Bosons at fillings 1, 3/2 and 20 of the lowest Landau level, between two metal gates and a contact force

Spinless bosons on the infinite plane are confined to the lowest Landau level, with ν particles per flux quantum. Lengths are in magnetic lengths. Metal planes lie at distance 0.6 on both sides. The pair potential is v(r) = 2 Σⱼ (−1)ʲ/√(r² + 1.44j²), summed over all integers j, with transform v̂(k) = 2 × 2π tanh(0.6k)/k. A contact force adds the pseudopotential V₀ = 1. We bound ε, the least interaction energy per particle less the uniform mean field, in this projected model.

Bounds are rounded outwards: lower ones and their terms down, and upper ones (the trial states' energies) up. Gaps and percentages come from the printed numbers.

The guiding centres Rⱼ have a structure factor s = ⟨|Σⱼ exp(ik·Rⱼ)|²⟩/N ≥ 0, averaged over angles and without the mean density's peak. Write x = k² and [f] = ∫s f exp(−x/2) dx. A particle has on average aₘ = 2ν − 2(−1)ᵐ + [Lₘ] ≥ 0 partners of relative angular momentum m, with Laguerre's Lₘ(x). The statistics make aₘ = 0 for odd m. With U = 1 + v̂/(4π), ε = ε₀ + [U]/2, where ε₀ = −½∫U exp(−x/2) dx = −1.504, rounded down. Since s ≥ 0, any W ≤ U has [W] ≤ [U]. A certificate is a W whose moment the constraints bound from below. Interval arithmetic proves each inequality for all x > 0.

ν = 1.
W = −0.24L₁ + 0.03L₃ = −0.21 + 0.15x + 0.09x²/2 − 0.03x³/6 ≤ U

x | 0.5 | 1 | 2 | 4 | 7.4 | 10 | 15
U | 1.566 | 1.537 | 1.488 | 1.417 | 1.341 | 1.302 | 1.253
W | −0.124 | −0.020 | 0.230 | 0.790 | 1.338 | 0.790 | −4.710

So [W] = 0.42 + 0.42ν, and ε ≥ −1.504 + 0.420 = −1.084.

ν = 3/2. Use the same certificate.

So [W] = 0.42 + 0.42ν, and ε ≥ −1.504 + 0.525 = −0.979.

ν = 20. Use the same certificate.

So [W] = 0.42 + 0.42ν, and ε ≥ −1.504 + 4.410 = 2.906.

From above, a condensate with one vortex in each cell of area 2π has ε = νΣU(G²) exp(−G²/2), over nonzero reciprocal vectors. The triangular lattice's first shells, of six each, have G² = 4π/√3 times 1, 3 and 4, where U = 1.343, 1.213 and 1.185. The table sums all shells, unrounded. Laughlin's 1/p state has aₘ = 0 for m < p, so its energy is at most the largest that the constraints then allow.

State | ν = 1 | ν = 3/2 | ν = 20
triangular vortex lattice | 0.22 | 0.33 | 4.29
square vortex lattice | 0.25 | 0.37 | 4.90
domains of Laughlin's 1/2 and a vortex lattice | 0.30 (lattice at ν = 5/4) | 0.57 (lattice at ν = 7/4) | –

Optimized lower bounds follow, first from the pair constraints up to a given m, and last with one group of them left out.

Constraints | ν = 1 | ν = 3/2 | ν = 20 | Time
s ≥ 0 alone | −1.51 | −1.51 | −1.51 | –
m ≤ 1 | −1.51 | −1.51 | −1.51 | 0.01 s
m ≤ 3 | −1.09 | −0.98 | 2.91 | 0.03 s
m ≤ 5 | −1.03 | −0.93 | 3.02 | 0.03 s
m ≤ 7 | −1.03 | −0.93 | 3.02 | 0.06 s
m ≤ 11 | −1.03 | −0.92 | 3.04 | 0.05 s
m ≤ 15 | −1.02 | −0.92 | 3.04 | 0.08 s
m ≤ 19 | −1.02 | −0.92 | 3.04 | 0.09 s
m ≤ 19 without the statistics' zeros | −1.51 | −1.51 | −1.51 | –
m ≤ 19 without aₘ ≥ 0 | −1.08 | −0.97 | 2.99 | –

With gaps relative to |ε₀|:
At ν = 1, −1.02 ≤ ε ≤ 0.22 (82%).
At ν = 3/2, −0.92 ≤ ε ≤ 0.33 (83%).
At ν = 20, 3.04 ≤ ε ≤ 4.29 (83%).

The first amplitudes at the relaxations' optima are uncertified, and 0 means under 0.0005.

m | 0 | 2 | 4 | 6
pseudopotential Vₘ | 1.54 | 0.00816 | 0.000537 | 0.0000593
ν = 1: aₘ with pair constraints | 0.72 | 7.38 | 0 | 4.36
in the best trial state | 2.32 | 6.13 | 0 | 8.57
ν = 3/2: aₘ with pair constraints | 1.87 | 10.47 | 0 | 8.32
in the best trial state | 3.48 | 9.20 | 0 | 12.86
ν = 20: aₘ with pair constraints | 44.77 | 123.97 | 0 | 165.88
in the best trial state | 46.38 | 122.63 | 0 | 171.42